Exact dimer ground states of a spin-(½, ½, 1, 1, 1) chain with two dimers and a lone spin per cell

Each cell n ∈ ℤ has spins aₙ, bₙ, cₙ, dₙ and fₙ of lengths ½, ½, 1, 1 and 1 (ħ = 1), in that order. With Tₙ = aₙ + bₙ and Uₙ = cₙ + dₙ,

H = D + λV, D = Σₙ [0.5 Tₙ² + 0.5 Uₙ²], V = Σₙ [cₙ·Tₙ₊₁ + cₙ·Tₙ + dₙ·Tₙ + aₙ·Uₙ + fₙ·Uₙ].

Singlets on these dimers have energy 0. Bracket the range −λ₋ ≤ λ ≤ λ₊ in which no state is lower.

Bounds are rounded outwards (lower ones down, upper ones up), but values after ≈ are rounded to the nearest. Percentages come from the printed bounds.

If C is a spin, or a sum of spins, outside a dimer of total spin T, and has length at most ℓ, then −r T²/2 ≤ C·T ≤ ℓ T²/2, with r = 1 for ℓ = ½ and ℓ + 1 otherwise, the triplet being the worst case. H ≥ 0 as long as each dimer's term in D pays for its terms in λV.

For λ > 0, the terms of V, grouped by dimer, obey (cₙ₋₁ + cₙ + dₙ)·Tₙ ≥ −4 Tₙ²/2 and (aₙ + fₙ)·Uₙ ≥ −(5/2) Uₙ²/2, so λ₊ ≥ 1/4. H is also the sum of the translates of

0.29 T₁² + 0.21 T₂² + 0.5 U₁² + λ[c₁·T₂ + c₁·T₁ + d₁·T₁ + a₁·U₁ + f₁·U₁],

which on a₁…b₂ first turns negative at |λ| = 0.4182 for total spin 0, 0.4041 for 1, 0.4261 for 2 and 0.8520 for 3 (and no sooner for any other), so λ₊ ≥ 0.404.

Any state with ⟨λV⟩ < 0 wins once |λ| > ⟨D⟩/|⟨V⟩|. Trial states that gained little or nothing are left out. As a product state that repeats every two cells, couple a₁ + f₁ (spin 3/2) with d₁ to total spin ½, pointing up, so that ⟨a₁·d₁⟩ = −5/6, ⟨d₁·f₁⟩ = −5/3, ⟨aᶻ₁⟩ = 5/18, ⟨fᶻ₁⟩ = 5/9 and ⟨dᶻ₁⟩ = −1/3; likewise a₂ + f₂ with d₂, pointing up; couple c₁ + c₂ (spin 2) with b₂ to total spin 3/2, pointing down, so that, for example, ⟨c₁·b₂⟩ = −3/4, ⟨cᶻ₁⟩ = −9/10 and ⟨bᶻ₂⟩ = 3/10; point b₁ up. Per cell this has ⟨D⟩ = 569/180 and ⟨V⟩ = −71/12, so λ₊ ≤ 569/1065 ≈ 0.5343. The best state of a finite run, with singlets and unpolarized lone spins elsewhere, gives λ₊ ≤ 1/2 on c₁d₁f₁ (total spin 0), 4/9 on a₁…f₁ (0) and 0.4243 on c₁…f₂ (1). Matrix-product states of bond dimension χ give λ₊ ≤ 1.1409/2.7317 ≤ 0.4177 (χ = 16). The shares printed above for a₁…b₂ are rounded, so its optimized bound below is higher. Sharing each term among its copies in a cluster, equally or optimally, gives these lower bounds on λ₊:

best cluster tried of each length | equal shares | optimized | short of 0.4177 by | time
a₁…b₂ | 0.384 | 0.405 | 3.0% | 0.06 s
f₁…b₃ | 0.384 | 0.405 | 3.0% | 0.1 s
a₁…d₂ | 0.243 | 0.405 | 3.0% | 1 s

So 0.405 ≤ λ₊ ≤ 0.4177. The lower bound comes from the row a₁…b₂, and the upper from the state with χ = 16, by separate certificates that are not printed.

For λ < 0, the terms of −V, grouped by dimer, obey −(cₙ₋₁ + cₙ + dₙ)·Tₙ ≥ −3 Tₙ²/2 and −(aₙ + fₙ)·Uₙ ≥ −(3/2) Uₙ²/2, so λ₋ ≥ 1/3. H is also the sum of the translates of

0.25 T₁² + 0.25 T₂² + 0.5 U₁² + λ[c₁·T₂ + c₁·T₁ + d₁·T₁ + a₁·U₁ + f₁·U₁],

which on a₁…b₂ first turns negative at |λ| = 0.6409 for total spin 2, 0.6000 for 3, 0.6006 for 4 and 0.6667 for 5 (and no sooner for any other), so λ₋ ≥ 0.6.

As a product state that repeats every cell, point a₁, b₁, c₁, d₁, f₁ up. Per cell this has ⟨D⟩ = 4 and ⟨V⟩ = 6, so λ₋ ≤ 2/3. Finite runs give λ₋ ≤ 0.6362 on c₁…f₂ (total spin 4). Matrix-product states give λ₋ ≤ 2.3331/3.8246 ≤ 0.6101 (χ = 8). The shares printed above for a₁…b₂ are rounded, so its optimized bound below is higher. Clusters give these lower bounds on λ₋:

best cluster tried of each length | equal shares | optimized | short of 0.6101 by | time
a₁…b₂ | 0.5999 | 0.6005 | 1.6% | 0.05 s
f₁…b₃ | 0.5999 | 0.6005 | 1.6% | 0.1 s
a₁…d₂ | 0.470 | 0.6059 | 0.69% | 1 s

So 0.6059 ≤ λ₋ ≤ 0.6101. The lower bound comes from the row a₁…d₂, and the upper from the state with χ = 8, by separate certificates that are not printed.